At which order in the interaction does each density-matrix bound fail? The pyrylium ion (C₅H₅O⁺), (10e, 10o)

The model geometry is planar C2v, with these bond lengths in Å: C1–C2, C1–C5 1.39; C2–C3, C4–C5 1.38; C3–O, C4–O 1.31; C1–H1 1.08; C2–H2, C5–H5 1.08; C3–H3, C4–H4 1.08. Angles: C5–C1–C2 119°, C3–C2–C1 118°, H2–C2–C1 122°, H3–C3–C2 124°. H is the Coulomb Hamiltonian of 10 electrons in the 10 active orbitals of a ¹A₁ CASSCF/6-31G solution, with 16 inner orbitals (10 a₁, 6 b₂) kept full. The orbitals listed are the canonical Hartree–Fock orbitals of this H. This finite model is defined by its integrals in double precision, and its lower bounds say nothing about the continuum.

Orbitals (C2v labels; main atomic weights):
1 (a₁): σ(C–O); O 2p 61%, C3/C4 2p 23%
2 (b₂): σ(C–O); O 2p 60%, C3/C4 2p 31%
3 (b₁): π(C–O); O 2p 66%, C3/C4 2p 28%
4 (b₁): π(C1–C2, C1–C5); C2/C5 2p 48%, C1 2p 37%
5 (a₂): π(C2–C3, C4–C5); C3/C4 2p 53%, C2/C5 2p 47%
6 (b₁): π*(C–C, C–O); C1 2p 47%, C3/C4 2p 30%
7 (a₂): π*(C2–C3, C4–C5); C2/C5 2p 53%, C3/C4 2p 47%
8 (b₁): π*(C–C, C–O); C2/C3/C4/C5 2p 71%, C1 2p 15%
9 (a₁): σ*(C–O); C3/C4 2p 38%, O 2s 19%, C3/C4 2s 15%, non-valence 15%
10 (b₂): σ*(C–O); C3/C4 2p 39%, O 2p 34%

The determinant Φ with occupations |2222200000⟩ lies at −266.7268 hartree. E is H's lowest singlet eigenvalue, in millihartree (mEh) from there, and −E will be called the correlation energy. Now let F be Φ's Fock operator and H(λ) = F + λ(H − F), with integrals again in double precision. E(λ) is its lowest singlet eigenvalue minus ⟨Φ|H(λ)|Φ⟩. How do the lower bounds on E(λ)/λ² depend on λ?

Energy bounds are rounded outwards (lower ones down, upper ones up). The gaps and percentages that follow come from the printed numbers.

⟨H⟩ is linear in the one- and two-electron density matrices (the moments), so its minimum under conditions that every state obeys is a lower bound, here certified in interval arithmetic. The minimizing moments are called the optimum. With annihilators a, occupations n = a†a and their total N, ⟨B†B⟩ ≥ 0 for any linear combination B of monomials aa (D), a†a† (Q) or a†a (G). For aaa (T1) or a†aa (T2), the three-electron terms cancel in ⟨B†B + BB†⟩ ≥ 0. The moments are spin-invariant, and obey the sum rules ⟨X(N − 10)⟩ = ⟨XS_z⟩ = 0 for X = 1 or a†a.

The orbital energies are −1211, −1068, −891, −655, −586, −85, −47, 213, 490, 585 mEh. As λ → 0, E/λ² tends to the MP2 energy. In it, moving electrons i,j → a,b gives −c(x² + y² − xy)/Δ, with the repulsion integrals x = (i,a|j,b) and y = (i,b|j,a), the rise Δ in orbital energies, and c = 1, 2 or 4 orderings of the indices. The largest terms are:
1,2 → 9,10: (1,9|2,10) = 131 and (1,10|2,9) = 48, so −4×(131² + 48² − 131×48)/3354 = −15.7
2,3 → 6,10: (2,6|3,10) = 10 and (2,10|3,6) = 82, so −4×(10² + 82² − 10×82)/2459 = −9.8
2,2 → 10,10: (2,10|2,10) = 172, so −172²/3306 = −8.9
1,1 → 9,9: (1,9|1,9) = 171, so −171²/3402 = −8.6
2,3 → 8,10: (2,8|3,10) = −11 and (2,10|3,8) = −80, so −4×(11² + 80² − 11×80)/2757 = −8.2
1,3 → 6,9: (1,6|3,9) = 13 and (1,9|3,6) = 77, so −4×(13² + 77² − 13×77)/2507 = −8.1
1,3 → 8,9: (1,8|3,9) = −14 and (1,9|3,8) = −74, so −4×(14² + 74² − 14×74)/2805 = −6.6
From unrounded integrals, all terms add up to −126.07 (uncertified).

Bounds on E/λ², from above by the numerically exact full-CI state Ψ, with each gap as a share of that correlation energy. Pauli caps each spin orbital at one electron, and – was not solved. At λ = 2, the lowest state is no longer one that resembles Φ.
λ | weight of Φ | upper | D+Pauli | DQ | DG | DQG | DQG+T1 | DQG+T1+T2
1/32 | 0.99994 | −126.55 | −114359 (90267%) | −864 (583%) | −148.8 (18%) | −143.12 (13%) | −131.73 (4.1%) | –
1/16 | 0.99975 | −127.06 | −58782 (46163%) | −853 (571%) | −149.6 (18%) | −143.82 (13%) | −132.25 (4.1%) | –
1/8 | 0.9990 | −128.1323 | −30879 (23999%) | −833 (550%) | −151.1 (18%) | −145.32 (13%) | −133.37 (4.1%) | −128.1395 (0.0056%)
1/4 | 0.9957 | −130.5056 | −16809 (12780%) | −800 (513%) | −154.6 (18%) | −148.72 (14%) | −135.95 (4.2%) | −130.5402 (0.027%)
1/2 | 0.9802 | −136.4076 | −9722 (7027%) | −765 (461%) | −163.4 (20%) | −157.3 (15%) | −142.79 (4.7%) | −136.6005 (0.14%)
1 | 0.881 | −155.944 | −6100 (3812%) | −2945 (1788%) | −191.3 (23%) | −184.9 (19%) | −166.43 (6.7%) | −157.418 (0.95%)
2 | 0.000 | −278.50 | −3862 (1287%) | −2865 (929%) | −310.9 (12%) | −305.0 (9.5%) | −291.96 (4.8%) | −284.14 (2.0%)
−1/2 | 0.9860 | −120.2611 | −16775 (13849%) | −1307 (987%) | −141.4 (18%) | −137.11 (14%) | −126.65 (5.3%) | −120.4094 (0.12%)
−1 | 0.946 | −117.704 | −9970 (8370%) | −5828 (4851%) | −144.3 (23%) | −141.6 (20%) | −129.13 (9.7%) | −118.905 (1.0%)
seconds at λ = 1 | – | – | 0.2 | 0.2 | 0.3 | 0.3 | 0.9 | 7.5

If a gap in E goes as λᵖ, then doubling λ multiplies the gap in E/λ² by 2ᵖ⁻².
conditions | λ | p
D+Pauli | 1/32 to 1/16 | 2 + log₂(58654.94/114232.45) = 1.0
DQ | 1/32 to 1/16 | 2 + log₂(725.94/737.45) = 2.0
DG | 1/32 to 1/16 | 2 + log₂(22.54/22.25) = 2.0
DQG | 1/32 to 1/16 | 2 + log₂(16.76/16.57) = 2.0
DQG+T1 | 1/32 to 1/16 | 2 + log₂(5.19/5.18) = 2.0
DQG+T1+T2 | 1/8 to 1/4 | 2 + log₂(0.0346/0.0072) = 4.3
To judge by these couplings: D+Pauli fails already at first order; DQ, DG, DQG and DQG+T1 get the second-order (MP2) term wrong; DQG+T1+T2 has an error that falls much faster than λ².

An eigenvalue is the least value of a condition's mean square over B with coefficients of norm 1. These are uncertified, like the moments below (– if above −10⁻⁵).
λ | 1/8 | 1/4 | 1/2 | 1 | 2 | −1/2 | −1
G at the DQ optimum | −0.042 | −0.14 | −0.42 | −4.0 | −4.0 | −0.91 | −4.0
T1 at the DQG optimum | −0.00016 | −0.00066 | −0.0030 | −0.018 | −0.15 | −0.0017 | −0.0093
T2 at the DQG optimum | −0.00028 | −0.0012 | −0.0055 | −0.027 | −0.19 | −0.0033 | −0.017

At λ = 1/4, the DQ optimum violates G, for example on orbitals 4 [π(C1–C2, C1–C5)] and 5 [π(C2–C3, C4–C5)]. For B = a†₅↑a₄↑, B†B = n₄↑(1−n₅↑) = n₄↑ − n₄↑n₅↑ has the mean 0.001 in Ψ, but −0.008 in that optimum.

At λ = 1/4, the DQG optimum violates T1, for example on orbitals 3 [π(C–O)], 6 [π*(C–C, C–O)] and 7 [π*(C2–C3, C4–C5)]. Take B₁ = a₇↑a₆↓a₃↑ and B₂ = a₇↓a₆↑a₃↑ (braces are anticommutators).
rounded mean of | Ψ | DQG
{B₁†, B₁} = n₃↑n₆↓n₇↑ + (1−n₃↑)(1−n₆↓)(1−n₇↑) = 1 − n₃↑ − n₆↓ − n₇↑ + n₃↑n₆↓ + n₃↑n₇↑ + n₆↓n₇↑ | 0.00062 | 0.00024
{B₂†, B₂} = n₃↑n₆↑n₇↓ + (1−n₃↑)(1−n₆↑)(1−n₇↓) | 0.00048 | 0.00003
{B₁†, B₂} = [n₃↑ + (1−n₃↑)]a†₆↓a†₇↑a₇↓a₆↑ = a†₆↓a†₇↑a₇↓a₆↑ | 0.00005 | 0.00023
In the last column the cross term's size exceeds the Cauchy–Schwarz limit √(0.00024×0.00003) = 0.00008. For B = B₁ − B₂, ⟨B†B + BB†⟩ = 0.00024 + 0.00003 − 2×0.00023 = −0.00019, against 0.00100 in Ψ.

At λ = 1/4, the DQG optimum violates T2, for example on orbitals 4 [π(C1–C2, C1–C5)], 5 [π(C2–C3, C4–C5)], 7 [π*(C2–C3, C4–C5)] and 8 [π*(C–C, C–O)]. Take B₁ = a†₅↓a₈↑a₇↑ and B₂ = a†₇↓a₇↑a₄↑.
rounded mean of | Ψ | DQG
{B₁†, B₁} = (1−n₅↓)n₇↑n₈↑ + n₅↓(1−n₇↑)(1−n₈↑) = n₅↓ − n₅↓n₇↑ − n₅↓n₈↑ + n₇↑n₈↑ | 0.99788 | 0.99864
{B₂†, B₂} = n₄↑n₇↑(1−n₇↓) + (1−n₄↑)(1−n₇↑)n₇↓ | 0.00024 | −0.00001
{B₁†, B₂} = −[n₇↑ + (1−n₇↑)]a†₇↓a†₈↑a₅↓a₄↑ = −a†₇↓a†₈↑a₅↓a₄↑ | 0.00674 | 0.01137
The last column's −0.00001 for B₂ is already impossible, and the cross term makes it worse. For B = B₁ − 54B₂, ⟨B†B + BB†⟩ = 0.99864 − 2916×0.00001 − 108×0.01137 = −0.25848, against 0.96980 in Ψ.

At λ = 2, the DQ optimum violates G, for example on orbitals 2 [σ(C–O)] and 7 [π*(C2–C3, C4–C5)]. For B = a†₂↑a₇↑, B†B = (1−n₂↑)n₇↑ = n₇↑ − n₂↑n₇↑ has the mean 0.058 in Ψ, but −1.491 in that optimum.

At λ = −1, the DG optimum violates Q, for example on orbitals 5 [π(C2–C3, C4–C5)], 6 [π*(C–C, C–O)] and 7 [π*(C2–C3, C4–C5)]. Take B₁ = a†₇↑a†₇↓, B₂ = a†₆↑a†₆↓ and B₃ = a†₅↑a†₅↓.
rounded mean of | Ψ | DG
B₁†B₁ = (1−n₇↑)(1−n₇↓) = 1 − n₇↑ − n₇↓ + n₇↑n₇↓ | 0.9879 | 0.9789
B₂†B₂ = (1−n₆↑)(1−n₆↓) = 1 − n₆↑ − n₆↓ + n₆↑n₆↓ | 0.9714 | 0.9671
B₃†B₃ = (1−n₅↑)(1−n₅↓) = 1 − n₅↑ − n₅↓ + n₅↑n₅↓ | 0.0065 | 0.0076
B₁†B₂ = a₇↓a₇↑a†₆↑a†₆↓ = a†₆↑a†₆↓a₇↓a₇↑ | 0.0060 | 0.0087
B₁†B₃ = a₇↓a₇↑a†₅↑a†₅↓ = a†₅↑a†₅↓a₇↓a₇↑ | 0.0558 | 0.0760
B₂†B₃ = a₆↓a₆↑a†₅↑a†₅↓ = a†₅↑a†₅↓a₆↓a₆↑ | 0.0487 | 0.0702
For B = B₁ + B₂ − 10B₃, the last column gives ⟨B†B⟩ = 0.9789 + 0.9671 + 100×0.0076 + 2×0.0087 − 20×0.0760 − 20×0.0702 = −0.2006, against 0.5313 in Ψ.

The DQ gap is 79 times the DG gap with repulsion (λ = 1), and 215 times it with attraction (λ = −1).